The minimal polynomial of an Ising–XXZ model on two triangles that share a side

Each site has a spin ½ with Pauli matrices X, Y, Z, and a string is a product of these. Without writing a matrix, find the lowest eigenvalue E₀ of
  (a) H = −Z₁Z₂ − Z₁Z₃ + Z₂Z₃ − Z₂Z₄ − Z₃Z₄ + 2X₂X₃ + 2Y₂Y₃
  (b) H = −3Z₁Z₂ − 3Z₁Z₃ − Z₂Z₃ − 3Z₂Z₄ − 3Z₃Z₄ + X₂X₃ + Y₂Y₃
  (c) H = Z₁Z₂ + Z₁Z₃ − Z₂Z₃ + Z₂Z₄ + Z₃Z₄ + 2X₂X₃ + 2Y₂Y₃

(a) In H², only commuting pairs leave cross terms:
  2(−Z₁Z₂)(−Z₁Z₃) = 2Z₂Z₃
  2(−Z₁Z₂)(Z₂Z₃) = −2Z₁Z₃
  2(−Z₁Z₂)(−Z₂Z₄) = 2Z₁Z₄
  2(−Z₁Z₂)(−Z₃Z₄) = 2Z₁Z₂Z₃Z₄
  2(−Z₁Z₃)(Z₂Z₃) = −2Z₁Z₂
  2(−Z₁Z₃)(−Z₂Z₄) = 2Z₁Z₂Z₃Z₄
  2(−Z₁Z₃)(−Z₃Z₄) = 2Z₁Z₄
  2(Z₂Z₃)(−Z₂Z₄) = −2Z₃Z₄
  2(Z₂Z₃)(−Z₃Z₄) = −2Z₂Z₄
  2(Z₂Z₃)(2X₂X₃) = −4Y₂Y₃
  2(Z₂Z₃)(2Y₂Y₃) = −4X₂X₃
  2(−Z₂Z₄)(−Z₃Z₄) = 2Z₂Z₃
  2(2X₂X₃)(2Y₂Y₃) = −8Z₂Z₃
Multiplying on,
  H² = 13 − 4Z₂Z₃ − 2Z₁Z₃ + 4Z₁Z₄ + 4Z₁Z₂Z₃Z₄ − 2Z₁Z₂ − 2Z₃Z₄ − 2Z₂Z₄ − 4Y₂Y₃ − 4X₂X₃
  H³ = −12 − 19Z₁Z₂ − 19Z₁Z₃ + 37Z₂Z₃ − 19Z₂Z₄ − 19Z₃Z₄ + 38X₂X₃ + 38Y₂Y₃ + 12Z₁Z₂Z₃Z₄ + 12Z₁Z₄
  H⁴ = 265 − 88Z₂Z₃ − 68Z₁Z₃ + 88Z₁Z₄ + 88Z₁Z₂Z₃Z₄ − 68Z₁Z₂ − 68Z₃Z₄ − 68Z₂Z₄ − 136Y₂Y₃ − 136X₂X₃
  H⁵ = −360 − 421Z₁Z₂ − 421Z₁Z₃ + 1081Z₂Z₃ − 421Z₂Z₄ − 421Z₃Z₄ + 842X₂X₃ + 842Y₂Y₃ + 360Z₁Z₂Z₃Z₄ + 360Z₁Z₄

Try H⁵ = a + bH + cH² + dH³ + eH⁴. Five of the coefficients require
  Z₁Z₄: 4c + 12d + 88e = 360
  constant: a + 13c − 12d + 265e = −360
  Z₁Z₂: −b − 2c − 19d − 68e = −421
  Z₂Z₃: b − 4c + 37d − 88e = 1081
  X₂X₃: 2b − 4c + 38d − 136e = 842
The only solution is a = 225, b = −225, c = −34, d = 34, e = 1, and it fits every string. No lower degree works, so the eigenvalues are exactly the roots of x⁵ − x⁴ − 34x³ + 34x² + 225x − 225 = (x − 5)(x − 3)(x − 1)(x + 3)(x + 5). The lowest root is −5.

Dividing out that root leaves q(x) = x⁴ − 6x³ − 4x² + 54x − 45, with q(E₀) = 960, and the projector on the lowest level is
  q(H)/q(E₀) = (1/4)[1 − Z₂Z₃ − X₂X₃ − Y₂Y₃].
Its trace is 16·(1/4) = 4, the number of ground states, and each coefficient in the bracket is that string's mean over them. As a check, ⟨H⟩ = −1 + 2·(−1) + 2·(−1) = −5.

(b) The cross terms are
  2(−3Z₁Z₂)(−3Z₁Z₃) = 18Z₂Z₃
  2(−3Z₁Z₂)(−Z₂Z₃) = 6Z₁Z₃
  2(−3Z₁Z₂)(−3Z₂Z₄) = 18Z₁Z₄
  2(−3Z₁Z₂)(−3Z₃Z₄) = 18Z₁Z₂Z₃Z₄
  2(−3Z₁Z₃)(−Z₂Z₃) = 6Z₁Z₂
  2(−3Z₁Z₃)(−3Z₂Z₄) = 18Z₁Z₂Z₃Z₄
  2(−3Z₁Z₃)(−3Z₃Z₄) = 18Z₁Z₄
  2(−Z₂Z₃)(−3Z₂Z₄) = 6Z₃Z₄
  2(−Z₂Z₃)(−3Z₃Z₄) = 6Z₂Z₄
  2(−Z₂Z₃)(X₂X₃) = 2Y₂Y₃
  2(−Z₂Z₃)(Y₂Y₃) = 2X₂X₃
  2(−3Z₂Z₄)(−3Z₃Z₄) = 18Z₂Z₃
  2(X₂X₃)(Y₂Y₃) = −2Z₂Z₃
Multiplying on,
  H² = 39 + 34Z₂Z₃ + 6Z₁Z₃ + 36Z₁Z₄ + 36Z₁Z₂Z₃Z₄ + 6Z₁Z₂ + 6Z₃Z₄ + 6Z₂Z₄ + 2Y₂Y₃ + 2X₂X₃
  H³ = −102 − 441Z₁Z₂ − 441Z₁Z₃ − 115Z₂Z₃ − 441Z₂Z₄ − 441Z₃Z₄ + 7X₂X₃ + 7Y₂Y₃ − 108Z₁Z₂Z₃Z₄ − 108Z₁Z₄
  H⁴ = 5421 + 5380Z₂Z₃ + 1740Z₁Z₃ + 5400Z₁Z₄ + 5400Z₁Z₂Z₃Z₄ + 1740Z₁Z₂ + 1740Z₃Z₄ + 1740Z₂Z₄ + 20Y₂Y₃ + 20X₂X₃

Try H⁴ = a + bH + cH² + dH³. Four of the coefficients require
  Z₁Z₄: 36c − 108d = 5400
  constant: a + 39c − 102d = 5421
  Z₁Z₂: −3b + 6c − 441d = 1740
  Z₂Z₃: −b + 34c − 115d = 5380
The only solution is a = −429, b = −280, c = 150, d = 0, which fits every string and gives x⁴ − 150x² + 280x + 429 = (x − 11)(x − 3)(x + 1)(x + 13). The lowest root is −13.

Now q(x) = x³ − 13x² + 19x + 33, with q(E₀) = −4608, and
  q(H)/q(E₀) = (1/8)[1 + Z₁Z₂ + Z₁Z₃ + Z₂Z₃ + Z₂Z₄ + Z₃Z₄ + Z₁Z₄ + Z₁Z₂Z₃Z₄].
Its trace is 16·(1/8) = 2. As a check, ⟨H⟩ = −3 − 3 − 1 − 3 − 3 = −13.

(c) The cross terms are
  2(Z₁Z₂)(Z₁Z₃) = 2Z₂Z₃
  2(Z₁Z₂)(−Z₂Z₃) = −2Z₁Z₃
  2(Z₁Z₂)(Z₂Z₄) = 2Z₁Z₄
  2(Z₁Z₂)(Z₃Z₄) = 2Z₁Z₂Z₃Z₄
  2(Z₁Z₃)(−Z₂Z₃) = −2Z₁Z₂
  2(Z₁Z₃)(Z₂Z₄) = 2Z₁Z₂Z₃Z₄
  2(Z₁Z₃)(Z₃Z₄) = 2Z₁Z₄
  2(−Z₂Z₃)(Z₂Z₄) = −2Z₃Z₄
  2(−Z₂Z₃)(Z₃Z₄) = −2Z₂Z₄
  2(−Z₂Z₃)(2X₂X₃) = 4Y₂Y₃
  2(−Z₂Z₃)(2Y₂Y₃) = 4X₂X₃
  2(Z₂Z₄)(Z₃Z₄) = 2Z₂Z₃
  2(2X₂X₃)(2Y₂Y₃) = −8Z₂Z₃
Multiplying on,
  H² = 13 − 4Z₂Z₃ − 2Z₁Z₃ + 4Z₁Z₄ + 4Z₁Z₂Z₃Z₄ − 2Z₁Z₂ − 2Z₃Z₄ − 2Z₂Z₄ + 4Y₂Y₃ + 4X₂X₃
  H³ = 12 + 19Z₁Z₂ + 19Z₁Z₃ − 37Z₂Z₃ + 19Z₂Z₄ + 19Z₃Z₄ + 38X₂X₃ + 38Y₂Y₃ − 12Z₁Z₂Z₃Z₄ − 12Z₁Z₄
  H⁴ = 265 − 88Z₂Z₃ − 68Z₁Z₃ + 88Z₁Z₄ + 88Z₁Z₂Z₃Z₄ − 68Z₁Z₂ − 68Z₃Z₄ − 68Z₂Z₄ + 136Y₂Y₃ + 136X₂X₃
  H⁵ = 360 + 421Z₁Z₂ + 421Z₁Z₃ − 1081Z₂Z₃ + 421Z₂Z₄ + 421Z₃Z₄ + 842X₂X₃ + 842Y₂Y₃ − 360Z₁Z₂Z₃Z₄ − 360Z₁Z₄

Try H⁵ = a + bH + cH² + dH³ + eH⁴. Five of the coefficients require
  Z₁Z₄: 4c − 12d + 88e = −360
  constant: a + 13c + 12d + 265e = 360
  Z₁Z₂: b − 2c + 19d − 68e = 421
  Z₂Z₃: −b − 4c − 37d − 88e = −1081
  X₂X₃: 2b + 4c + 38d + 136e = 842
The only solution is a = −225, b = −225, c = 34, d = 34, e = −1, which fits every string and gives x⁵ + x⁴ − 34x³ − 34x² + 225x + 225 = (x − 5)(x − 3)(x + 1)(x + 3)(x + 5). The lowest root is −5.

Now q(x) = x⁴ − 4x³ − 14x² + 36x + 45, with q(E₀) = 640, and
  q(H)/q(E₀) = (1/8)[1 − Z₁Z₂ − Z₁Z₃ + Z₂Z₃ − Z₂Z₄ − Z₃Z₄ + Z₁Z₄ + Z₁Z₂Z₃Z₄].
Its trace is 16·(1/8) = 2. As a check, ⟨H⟩ = −1 − 1 − 1 − 1 − 1 = −5.